Free energy of the lattice gas with at most three particles to a bond on the triangular lattice

The infinite triangular lattice has a site at each integer (x,y). Bonds join sites that differ by (1,0), (0,1) or (1,−1). Each site holds n = 0 to 3 particles, and cᵢⱼ is 1 if nᵢ + nⱼ > 3 and otherwise 0. The Boltzmann weight has a factor (1 − cᵢⱼ) for each bond and 2^nᵢ for each site. Z sums these weights on a box of N sites with free boundaries. Bound p = lim (ln Z)/N, which is −βf per site.

Bounds are rounded outwards (lower ones down, upper ones up). Gaps and percentages come from the printed numbers.

Label sublattices by x − y mod 3, and give the states 0, 1, 2, 3 independent probabilities (1/3, 2/3, 0, 0) on sublattice 0 and sublattice 1; (1/7, 2/7, 4/7, 0) on sublattice 2, which breaks no exclusion. By Gibbs–Bogoliubov, p is at least any state's entropy plus its mean log weight, here 0.7429 + (58/63) ln 2, so p ≥ 1.3810.

Order the sites by y, then x, and write the weight as a product of one factor W per site, which depends on that site and on a few earlier ones, its shield. Summing over the last site turns its W into a number R(shield), and so on backwards, so each site multiplies Z by between min R and max R. Moving a positive factor from some sites in one W to their translates in another leaves p unchanged, and can make R more even. Site 0 is the origin, and its shield is the first k of 1, 2, … = (−1,0), (1,−1), (0,−1), (2,−1), (3,−1), (−2,0), (4,−1), (−3,0). States that break an exclusion within the shield cannot occur, and are left out.

With nothing moved, only the sites that interact with site 0 matter.
With the exclusion already obeyed on 1–3 and 2–3, W = (1 − c₀₁)(1 − c₀₂)(1 − c₀₃) · 2^n₀, so R(000) = 1 + 2 + 4 + 8 = 15, R(001) = R(010) = R(011) = R(100) = R(101) = R(110) = R(111) = 1 + 2 + 4 = 7, R(003) = R(030) = R(130) = R(230) = R(300) = R(310) = R(320) = R(330) = 1, and otherwise R = 3.
Hence 1 ≤ e^p ≤ 15, and 0.000 ≤ p ≤ 2.709.

At k = 3, move factors from 1 to 0; 2 to 0 and 3 to 0.
With the exclusion already obeyed on 1–3 and 2–3, W = (1 − c₀₁)(1 − c₀₂)(1 − c₀₃) · 2^n₀ · (9/10)^(3n₀² − n₁² − n₂² − n₃²). The 30 sums run from R(003) = 2.581 to R(330) = 6.662.
Hence, rounding outwards, 2.581 ≤ e^p ≤ 6.663, and 0.948 ≤ p ≤ 1.897.

At k = 4, move factors from 3 to 0; 1 to 0; 2 to 0 and 1,2 to 0,4.
With the exclusion already obeyed on 1–3, 2–3 and 2–4, W = (1 − c₀₁)(1 − c₀₂)(1 − c₀₃) · 2^n₀ · (11/9)^(n₀ − n₀² − n₃ + n₃²) · (6/7)^(2n₀² − n₁² − n₂²) · (9/8)^(n₀n₄ − n₁n₂). The 85 sums run from R(0010) = 1 + 1.4694 + 0.7802 ≈ 3.250 to R(2003) = 1.853 + 3.876 = 5.729.
Hence, rounding outwards, 3.249 ≤ e^p ≤ 5.729, and 1.178 ≤ p ≤ 1.746.

Next, arbitrary moved factors are optimized for each side separately, the lower one by a local search. The upper bound is then the Markov entropy decomposition, which replaces the entropy per site by that of a site given its shield. Gaps are relative to Δ ≈ 1.48, the midpoint of the best bounds.
k | shield states | p ≥ | p ≤ | gap/Δ | time
3 | 30 | 1.465 | 1.545 | 5.4% | 0.1 s
4 | 85 | 1.465 | 1.490 | 1.7% | 0.2 s
5 | 246 | 1.465 | 1.490 | 1.7% | 0.2 s
6 | 707 | 1.465 | 1.485 | 1.4% | 0.5 s
7 | 2,037 | 1.465 | 1.485 | 1.4% | 2 s
8 | 5,864 | 1.4793 | 1.4812 | 0.13% | 17 s

Adding (−3,0) at k = 8 divides the gap by 11, while adding (4,−1) at k = 7 doesn't change it to the digits shown. The Bethe approximation, 1.5056, lies 1.6% of Δ above the best upper bound. At k = 5, the upper bound is 2.709 with nothing moved, 1.560 with one-site factors, 1.492 with pairs and 1.490 with triples, as with all factors.

The local distribution that attains the k = 8 upper bound has, uncertified, ⟨nᵢ⟩ = 0.899, against 0.921 in the product state. With the weight 2^(nᵢ) changed to w^(nᵢ), the bounds on p are these.
w | product state ≥ | k = 5 ≥ | k = 5 ≤
5/4 | 0.986 | 1.080 | 1.093
3/2 | 1.130 | 1.222 | 1.239
5/3 | 1.218 | 1.309 | 1.328
2 | 1.381 | 1.465 | 1.490
5/2 | 1.594 | 1.655 | 1.700
3 | 1.779 | 1.836 | 1.881
5 | 2.339 | 2.186 | 2.425